A Delsarte–Yudin test of an eigenspace embedding of the polar graph of Sp(6, 2) as a ground state of 1/r² on S³⁴

N = 63 classical particles lie on the unit sphere in ℝ³⁵, and r is the chord between two. The energy E sums 1/r² over all 1953 pairs, and E₀ is its minimum. The candidate is the vertices of the polar graph of Sp(6, 2), which is distance-regular with intersection array {30, 16; 1, 15}, projected on the eigenspace 3 of its adjacency matrix and normalized.

Bounds are rounded outwards (lower ones down, upper ones up). Unlike other decimals, differences from a bound (also as percentages) use its printed value.

A vertex has 30, 32 others at graph distances 1, 2. The eigenvalue equation for the inner products t_i at distance i reads 30t₁ = 3, 1 + 13t₁ + 16t₂ = 3t₁, so they are 1/10, −1/8. Their squares sum to 9/5 over all vertices, which confirms the dimension 63/(9/5) = 35.

With t = x·y = 1 − r²/2, a pair has f(t) = 1/(2 − 2t). The zonal polynomials of S³⁴ are P₁ = t, P₂ = (35t² − 1)/34, P₃ = (37t³ − 3t)/34, … Decimals are calculated from unrounded values, and then rounded.
t | partners n | f | P₂ | P₃
−1/8 | 32 | 4/9 | −29/2176 | 155/17408
1/10 | 30 | 5/9 | −13/680 | −263/34000
So E/N = ½ Σ n f = 139/9. The candidate's structure factors S_k = 1 + Σ n P_k are S₁ = 0, S₂ = 0, S₃ = 14319/13600, so it's a 2-design. Any configuration's S_k are sums of squares, and for h = Σ c_k P_k,
2E/N = 63c₀ − h(1) + Σ n (f − h) + Σ_(k≥1) c_k S_k.
A bound needs h ≤ f and c₁, c₂, … ≥ 0.

Interpolating f at its own −1/8, −1/8, 1/10, 1/10 gives Newton coefficients 4/9, 32/81, 320/729, 3200/6561, and h = 3376/6561 + (43678/80919) P₁ + (1088/2187) P₂ + (108800/242757) P₃. It proves E₀/N ≥ 15.2085, and misses the candidate by (c₃S₃)/2 ≈ 0.236.

In an ideal 2-design, the 62 partners would have Σt = −1, Σt² = 4/5. Radau quadrature puts them at −1 and the root of 305t + 1, that is at −1, −0.0033, with weights 0.8, 61.2. Let h touch f nearby. The divided differences of f at −1, 0, 0 are
order 0: 1/4, 1/2, 1/2
order 1: 1/4, 1/2
order 2: 1/4
Newton's products expand as
t + 1 = 1 + P₁
(t + 1)t = 1/35 + P₁ + (34/35) P₂
So h = 71/140 + (1/2) P₁ + (17/70) P₂. The slack f − h = (1/4)(t + 1)t²/(1 − t) is nonnegative on [−1, 1). Hence E₀/N ≥ (63c₀ − h(1))/2 = (63 × 71/140 − 5/4)/2, and
15.3500 ≤ E₀/N ≤ 15.4445.

These bounds differ by 0.0945, which is 18% of the 0.540 saved over random positions. Of the slack, 51.5% comes from t = −1/8 and 48.5% from t = 1/10. The candidate is not a ground state: numerical descent reaches a verified E/N ≤ 15.3612, which is below the candidate's E/N by 0.0832, or 88% of the gap. So 15.3500 ≤ E₀/N ≤ 15.3612.

Lower degrees give 15.25 (degree 1, contacts at −0.016).